A one-dimensional mixture of four Bose gases with contact repulsion

Spinless particles fill an infinite line, with ħ = 1, total density 1 and pair potentials λc δ(x − x′). We bound the ground-state energy per particle, E, at λ = 0.05, 0.1, 0.5 and 10.

Species | Density | Mass | c with A | c with B | c with C | c with D
A (boson) | 0.5 | 1 | 4 | 2 | 0 | 3
B (boson) | 0.1 | 2 | 2 | 8 | 2 | 4
C (boson) | 0.2 | 1 | 0 | 2 | 3 | 3
D (boson) | 0.2 | 0.5 | 3 | 4 | 3 | 8

Bounds on E and e(γ) are rounded outwards (lower ones down, upper ones up). Gaps come from the printed numbers.

A Lieb–Liniger gas of density n, inverse mass μ and coupling g has the energy density μn³e(γ)/2, with γ = g/(μn). Here e rises from γ at weak coupling to π²/3, and is enclosed from its integral equation, at the unrounded γ. The lowest state of any symmetry is bosonic, so this is a lower bound for any set of species that share μ and g. Split H into such pieces, where the μ's of those that hold a species add to at most its 1/mass, and the g's of those that hold a pair to at most its λc. The pieces' energies add to a lower bound.

λ | Piece | n | μ | g | γ | e(γ) ≥ | Energy
0.05 | ABD | 0.8 | 0.3 | 0.1 | 0.417 | 0.3136 | 0.02408
0.05 | BCD | 0.5 | 0.196 | 0.1 | 1.02 | 0.6490 | 0.00795
0.05 | AD | 0.7 | 0.38 | 0.05 | 0.188 | 0.1556 | 0.01014
0.05 | CD | 0.4 | 0.59 | 0.05 | 0.212 | 0.1733 | 0.00327
0.05 | A | 0.5 | 0.32 | 0.05 | 0.313 | 0.2446 | 0.00489
0.05 | B | 0.1 | 0.004 | 0.2 | 500 | 3.263 | 0.00001
0.05 | D | 0.2 | 0.534 | 0.1 | 0.936 | 0.6075 | 0.00130
So E ≥ 0.0516.
0.1 | ABD | 0.8 | 0.36 | 0.2 | 0.694 | 0.4796 | 0.04420
0.1 | BCD | 0.5 | 0.137 | 0.12 | 1.75 | 0.9607 | 0.00823
0.1 | AD | 0.7 | 0.34 | 0.1 | 0.420 | 0.3159 | 0.01842
0.1 | CD | 0.4 | 0.81 | 0.179 | 0.552 | 0.3977 | 0.01031
0.1 | A | 0.5 | 0.3 | 0.1 | 0.667 | 0.4640 | 0.00870
0.1 | B | 0.1 | 0.003 | 0.48 | 1600 | 3.281 | 5×10⁻⁶
0.1 | C | 0.2 | 0.053 | 0.001 | 0.0943 | 0.08261 | 0.00002
0.1 | D | 0.2 | 0.353 | 0.201 | 2.85 | 1.311 | 0.00185
So E ≥ 0.0917. Unused coupling: BC 0.08, BD 0.08, CD 0.001.
0.5 | ABD | 0.8 | 0.5 | 1 | 2.50 | 1.211 | 0.1550
0.5 | AD | 0.7 | 0.31 | 0.5 | 2.30 | 1.151 | 0.0612
0.5 | CD | 0.4 | 1 | 1.5 | 3.75 | 1.531 | 0.0490
0.5 | A | 0.5 | 0.19 | 0.5 | 5.26 | 1.811 | 0.0215
0.5 | D | 0.2 | 0.19 | 1 | 26.3 | 2.844 | 0.0022
So E ≥ 0.288. Unused coupling: BB 3, BC 1, BD 1.
10 | ABD | 0.8 | 0.5 | 17.4 | 43.5 | 3.007 | 0.3849
10 | AD | 0.7 | 0.5 | 12.6 | 36.0 | 2.953 | 0.2532
10 | CD | 0.4 | 1 | 30 | 75.0 | 3.121 | 0.0999
So E ≥ 0.738. Unused coupling: AA 10, AB 2.6, BB 62.6, BC 20, BD 22.6, DD 20.

From above, a group of species shares one Lieb–Liniger wavefunction, with μ averaged over its particles and g over its pairs. Groups that overlap are independent, and add the mean field λc n n′ for each two of their species. Separate domains divide the line; n is then the density inside one, and its energy is weighted by its share.

λ | Group | Domain (share) | n | μ | g | γ | e(γ) ≤ | Energy
0.05 | A | 1 (1) | 0.5 | 1 | 0.2 | 0.400 | 0.3030 | 0.01894
0.05 | BCD | 1 (1) | 0.5 | 1.3 | 0.2 | 0.308 | 0.2414 | 0.01961
Mean field adds 0.02000, so E ≤ 0.0586.
0.1 | A | 1 (1) | 0.5 | 1 | 0.4 | 0.800 | 0.53715 | 0.03357
0.1 | BCD | 1 (1) | 0.5 | 1.3 | 0.4 | 0.615 | 0.43475 | 0.03532
Mean field adds 0.04000, so E ≤ 0.1089.
0.5 | A | 1 (0.59) | 50/59 | 1 | 2 | 2.36 | 1.170 | 0.2101
0.5 | C | 1 (0.59) | 20/59 | 1 | 1.5 | 4.43 | 1.668 | 0.0192
0.5 | BD | 2 (0.41) | 30/41 | 1.5 | 28/9 | 2.83 | 1.308 | 0.1576
So E ≤ 0.387.
10 | A | 1 (0.6) | 5/6 | 1 | 40 | 48.0 | 3.033 | 0.5266
10 | C | 1 (0.6) | 1/3 | 1 | 30 | 90.0 | 3.149 | 0.0350
10 | B | 2 (0.1) | 1 | 0.5 | 80 | 160 | 3.210 | 0.0803
10 | D | 3 (0.3) | 2/3 | 2 | 80 | 60.0 | 3.082 | 0.2740
So E ≤ 0.916.

Method | λ = 0.05 | λ = 0.1 | λ = 0.5 | λ = 10
E ≥, pieces of one species (0.03 s per λ) | 0.0266 | 0.0460 | 0.126 | 0.235
E ≥, pieces of up to two species (0.08 s) | 0.0479 | 0.0857 | 0.265 | 0.615
E ≥, pieces of up to three species (0.1 s) | 0.0516 | 0.0917 | 0.288 | 0.738
E ≥, pieces of up to four species (0.1 s) | 0.0516 | 0.0917 | 0.288 | 0.738
E ≤, all independent | 0.0587 | 0.1101 | 0.447 | 6.636
E ≤, one group | 0.0602 | 0.1129 | 0.427 | 1.618
E ≤, all apart | 0.0967 | 0.1761 | 0.592 | 1.640
E ≤, best grouping | 0.0586 | 0.1089 | 0.387 | 0.916
best gap/upper bound | 12% | 16% | 26% | 19%